A sum of squares for two coupled anharmonic coordinates

(a) A particle in two dimensions has H = −∇² + V with V = x²y² + y⁴/4 + 2xy² + 2x² (ħ²/2m = 1). E₀ is its lowest energy. Enclose E₀ between a sum of squares and a Gaussian.
(b) As in (a), with V = x²y² + y⁴/4 + 2xy² + 4x².
(c) As in (a), with V = x²y² + y⁴/4 + 2xy² + 9x².

Bounds are rounded outwards (lower ones down, upper ones up). Gaps and percentages come from the rounded numbers as printed.

(a) For any real vector field W, H = ΣAᵢ†Aᵢ + U with Aᵢ = ∂ᵢ + Wᵢ and U = V + div W − |W|². So E₀ ≥ min U.

W = (x/2, y/2) has div W = 1 and |W|² = x²/4 + y²/4, so
  U = x²y² + y⁴/4 + 2xy² + 7x²/4 − y²/4 + 1
    = (1/4)(y² + 2x − 1)² + (xy + y/2)² + (3/4)(x + 2/3)² + 5/12
and E₀ ≥ 5/12 > 0.41.

W = (x, y/4) has div W = 5/4 and |W|² = x² + y²/16, so
  U = x²y² + y⁴/4 + 2xy² + x² − y²/16 + 5/4
    = (1/4)(y² + 4x/3 − 9/8)² + (xy + 2y/3)² + (5/9)(x + 27/40)² + y²/18 + 871/1280
and E₀ ≥ 871/1280 > 0.68.

W = (5x/4 + 1/4, y/4) has div W = 3/2 and |W|² = 25x²/16 + y²/16 + 5x/8 + 1/16, so
  U = x²y² + y⁴/4 + 2xy² + 7x²/16 − y²/16 − 5x/8 + 23/16
    = (1/4)(y² + 5x/4 − 9/8)² + (xy + 11y/16)² + (3/64)(x + 5/6)² + 7y²/256 + 209/192
and E₀ ≥ 209/192 > 1.08.

W = (2y²/5 + 7x/5, 2y/5) has div W = 9/5 and |W|² = 4y⁴/25 + 28xy²/25 + 49x²/25 + 4y²/25, so
  U = x²y² + 9y⁴/100 + 22xy²/25 + x²/25 − 4y²/25 + 9/5
    = (9/100)(y² + x/6 − 2)² + (xy + 17y/40)² + (3/80)(x + 4/5)² + 31y²/1600 + 177/125
and E₀ ≥ 177/125 > 1.41.

Upper bound. Let ψ² be Gaussian with variances (α, β) and mean (x₀, 0), so that its kinetic energy is 1/(4α) + 1/(4β). Here ⟨V⟩ = x₀²β + αβ + 3β²/4 + 2x₀β + 2x₀² + 2α. With α = 1/3, β = 2/3 and x₀ = −1/6, E₀ ≤ (3/4 + 3/8) + (13/54 + 1/3 − 2/9 + 13/18) = 475/216 < 2.20.

So 1.41 ≤ E₀ ≤ 2.20, a gap of 36% of the zero-point energy (2.17). Numerically (uncertified) E₀ ≈ 2.077. On the same scale the lower bounds 0.41, 0.68, 1.08 and 1.41 miss it by 77%, 64%, 46% and 31%, and the upper by 5.7%.

(b) W = (x/2, y/2) has div W = 1 and |W|² = x²/4 + y²/4, so
  U = x²y² + y⁴/4 + 2xy² + 15x²/4 − y²/4 + 1
    = (1/4)(y² + 2x − 1)² + (xy + y/2)² + (11/4)(x + 2/11)² + 29/44
and E₀ ≥ 29/44 > 0.65.

W = (3x/2, y/4) has div W = 7/4 and |W|² = 9x²/4 + y²/16, so
  U = x²y² + y⁴/4 + 2xy² + 7x²/4 − y²/16 + 7/4
    = (1/4)(y² + 2x − 5/8)² + (xy + y/2)² + (3/4)(x + 5/12)² + 1169/768
and E₀ ≥ 1169/768 > 1.52.

W = (7x/4 + 1/4, y/2) has div W = 9/4 and |W|² = 49x²/16 + y²/4 + 7x/8 + 1/16, so
  U = x²y² + y⁴/4 + 2xy² + 15x²/16 − y²/4 − 7x/8 + 35/16
    = (1/4)(y² + 7x/4 − 19/16)² + (xy + 9y/16)² + (11/64)(x + 21/44)² + 7y²/256 + 5057/2816
and E₀ ≥ 5057/2816 > 1.79.

W = (2y²/5 + 2x, 2y/5) has div W = 12/5 and |W|² = 4y⁴/25 + 8xy²/5 + 4x² + 4y²/25, so
  U = x²y² + 9y⁴/100 + 2xy²/5 − 4y²/25 + 12/5
    = (9/100)(y² − 7/6)² + (xy + y/5)² + y²/100 + 911/400
and E₀ ≥ 911/400 > 2.27.

Upper bound. Here ⟨V⟩ = x₀²β + αβ + 3β²/4 + 2x₀β + 4x₀² + 4α. With α = 1/4, β = 1/2 and x₀ = −1/8, E₀ ≤ (1 + 1/2) + (17/128 + 3/16 − 1/8 + 17/16) = 353/128 < 2.76.

So 2.27 ≤ E₀ ≤ 2.76, a gap of 18% of the zero-point energy. Numerically (uncertified) E₀ ≈ 2.685. On the same scale the lower bounds 0.65, 1.52, 1.79 and 2.27 miss it by 76%, 43%, 33% and 15%, and the upper by 2.8%.

(c) W = (x/2, y/2) has div W = 1 and |W|² = x²/4 + y²/4, so
  U = x²y² + y⁴/4 + 2xy² + 35x²/4 − y²/4 + 1
    = (1/4)(y² + 4x − 1/2)² + x²y² + (19/4)(x + 2/19)² + 269/304
and E₀ ≥ 269/304 > 0.884.

W = (5x/2, y/2) has div W = 3 and |W|² = 25x²/4 + y²/4, so
  U = x²y² + y⁴/4 + 2xy² + 11x²/4 − y²/4 + 3
    = (1/4)(y² + 2x − 1)² + (xy + y/2)² + (7/4)(x + 2/7)² + 73/28
and E₀ ≥ 73/28 > 2.607.

W = (17x/6 + 1/6, y/2) has div W = 10/3 and |W|² = 289x²/36 + y²/4 + 17x/18 + 1/36, so
  U = x²y² + y⁴/4 + 2xy² + 35x²/36 − y²/4 − 17x/18 + 119/36
    = (1/4)(y² + 15x/8 − 9/8)² + (xy + 17y/32)² + (215/2304)(x + 127/215)² + 31y²/1024 + 1907/645
and E₀ ≥ 1907/645 > 2.956.

W = (y²/4 + 3x, y/2) has div W = 7/2 and |W|² = y⁴/16 + 3xy²/2 + 9x² + y²/4, so
  U = x²y² + 3y⁴/16 + xy²/2 − y²/4 + 7/2
    = (3/16)(y² − 38/45)² + (xy + y/4)² + y²/240 + 9089/2700
and E₀ ≥ 9089/2700 > 3.366.

Upper bound. Here ⟨V⟩ = x₀²β + αβ + 3β²/4 + 2x₀β + 9x₀² + 9α. With α = 1/6, β = 1/2 and x₀ = 0, E₀ ≤ (3/2 + 1/2) + (1/12 + 3/16 + 3/2) = 181/48 < 3.771.

So 3.366 ≤ E₀ ≤ 3.771, a gap of 11% of the zero-point energy. Numerically (uncertified) E₀ ≈ 3.6970. On the same scale the lower bounds 0.884, 2.607, 2.956 and 3.366 miss it by 76%, 29%, 20% and 9.0%, and the upper by 2.0%.